The lowest band of a two-dimensional electron in a reversing magnetic field

H = −∂²/∂x² + (−i∂/∂y − A(x))² acts in the continuum plane. The field B = A′ is 1 for x < 0, −0.5 for 0 < x < 0.5, −1 for 0.5 < x < 2 and 1 for x > 2, and A(0) = 0. Enclose E, the bottom of the spectrum.

Bounds are rounded outwards (lower ones down, upper ones up), and the least values of G and the parabolas' minima are rounded down. Gaps come from the printed numbers.

Here A = x, −½x, −x + 0.25 and x − 3.75 in turn. For ψ = e^(iky)f(x), the potential for f is (A − k)², with lowest level E(k). The commutator of the two velocities gives H ≥ B ≥ −1. Keeping some kinetic energy, H ≥ −0.9375∂²/∂x² + 0.25B, a potential with steps 0.25, −0.125, −0.25 and 0.25 whose spectrum starts above 0.103.

From above, take f = 45 + 8x − 4x² on −2.5 < x < 4.5, and 0 elsewhere.
x | ∫f² | ∫f′² | ∫Af² | ∫A²f²
−2.5 to 0 | 6625/3 | 2680/3 | −38125/24 | 145625/84
0 to 0.5 | 16339/15 | 56/3 | −33377/240 | 39323/1680
0.5 to 2 | 17289/5 | 24 | −136179/40 | 278847/70
2 to 4.5 | 6625/3 | 2680/3 | −54625/24 | 493375/168
The best k is ⟨A⟩ ≈ −0.82646, with energy 0.2041 + 0.9680 − 0.6830, so E ≤ 0.490.

At k = −0.8, for any continuous F, expanding ∫(f′ + Ff)² ≥ 0 bounds E(k) by the least of G = F′ − F² + (A + 0.8)².
x | F | G | least
below −1.5 | 0.2 + 0.8x | 1.4 + 1.28x + 0.36x² | 0.262
−1.5 to −1 | 0.14 + 0.76x | 1.3804 + 1.3872x + 0.4224x² | 0.250
−1 to −0.5 | −0.02 + 0.6x | 1.2396 + 1.624x + 0.64x² | 0.255
−0.5 to 0 | −0.18 + 0.28x | 0.8876 + 1.7008x + 0.9216x² | 0.267
0 to 0.5 | −0.18 | 0.6076 − 0.8x + 0.25x² | 0.270
0.5 to 1 | −0.32 + 0.28x | 1.2801 − 1.9208x + 0.9216x² | 0.280
1 to 1.5 | −0.32 + 0.28x | 1.2801 − 1.9208x + 0.9216x² | 0.279
1.5 to 2 | −0.02 + 0.08x | 1.1821 − 2.0968x + 0.9936x² | 0.272
2 to 2.5 | −0.02 + 0.08x | 8.7821 − 5.8968x + 0.9936x² | 0.250
2.5 to 3 | −0.82 + 0.4x | 8.4301 − 5.244x + 0.84x² | 0.258
3 to 3.5 | −0.82 + 0.4x | 8.4301 − 5.244x + 0.84x² | 0.245
above 3.5 | −2.57 + 0.9x | 2.9976 − 1.274x + 0.19x² | 0.866
So E(−0.8) ≥ 0.245, against an uncertified estimate of 0.450.

Outside −4.25 ≤ k ≤ 2.5, |A − k| ≥ 2.5 for 0 ≤ x ≤ 2. Any zero of A − k then has 2.5 magnetic lengths of uniform field on each side. Cut out with Neumann ends, that oscillator starts above 0.98|B|, and the potential is higher everywhere else, so E(k) ≥ 0.98. In between, E(k) − k² is a minimum of functions linear in k, so it's concave and lies above its chords. Fine step potentials bound E(k) at each node:
k | E(k) ≥ | parabola below E back to the last node (rounded) | its minimum
−4.25 | 0.999 | – | –
−3.4 | 0.999 | k² + 7.6500k + 15.4490 | 0.818 at −3.83
−2.5 | 0.999 | k² + 5.9000k + 9.4990 | 0.796 at −2.95
−1.6 | 0.787 | k² + 3.8644k + 4.4101 | 0.676 at −1.93
−1 | 0.467 | k² + 2.0667k + 1.5337 | 0.465 at −1.03
−0.83 | 0.449 | k² + 1.7241k + 1.1911 | 0.447 at −0.86
−0.7 | 0.455 | k² + 1.5762k + 1.0683 | 0.447 at −0.79
−0.3 | 0.591 | k² + 1.3400k + 0.9030 | 0.454 at −0.67
0.7 | 0.999 | k² + 0.0080k + 0.5034 | 0.503 at −0.004
1.6 | 0.999 | k² − 2.3000k + 2.1190 | 0.796 at 1.15
2.5 | 0.999 | k² − 4.1000k + 4.9990 | 0.796 at 2.05
The weakest stretch, −0.83 to −0.7, gives E ≥ 0.447.

Finite elements at k = −0.81 give E ≤ 0.449667. Adding nodes where the bound is weakest, with each E(k) bounded to five places:
nodes | weakest k | lower | gap/max abs(B) | seconds
2 | −0.88 | −11 | 11 | 1
4 | −2.54 | −2.0 | 2.4 | 2
7 | 1.60 | 0.18 | 0.27 | 3
11 | −0.79 | 0.4480 | 0.0017 | 4
14 | −0.82 | 0.449582 | 8.5e-5 | 5
With 14 nodes, the parabolas stay above the unrounded upper bound outside [−0.83, −0.79], so any minimizing k lies there.

At k = −0.81, ⟨x⟩ ≈ 1.01, ⟨(A − k)²⟩ ≈ 0.291 and E″ ≈ 1.0, and the regions hold 0.24483, 0.11925, 0.39218 and 0.24374 of the state (uncertified). The band dips at least 0.550 below the bulk Landau level 1.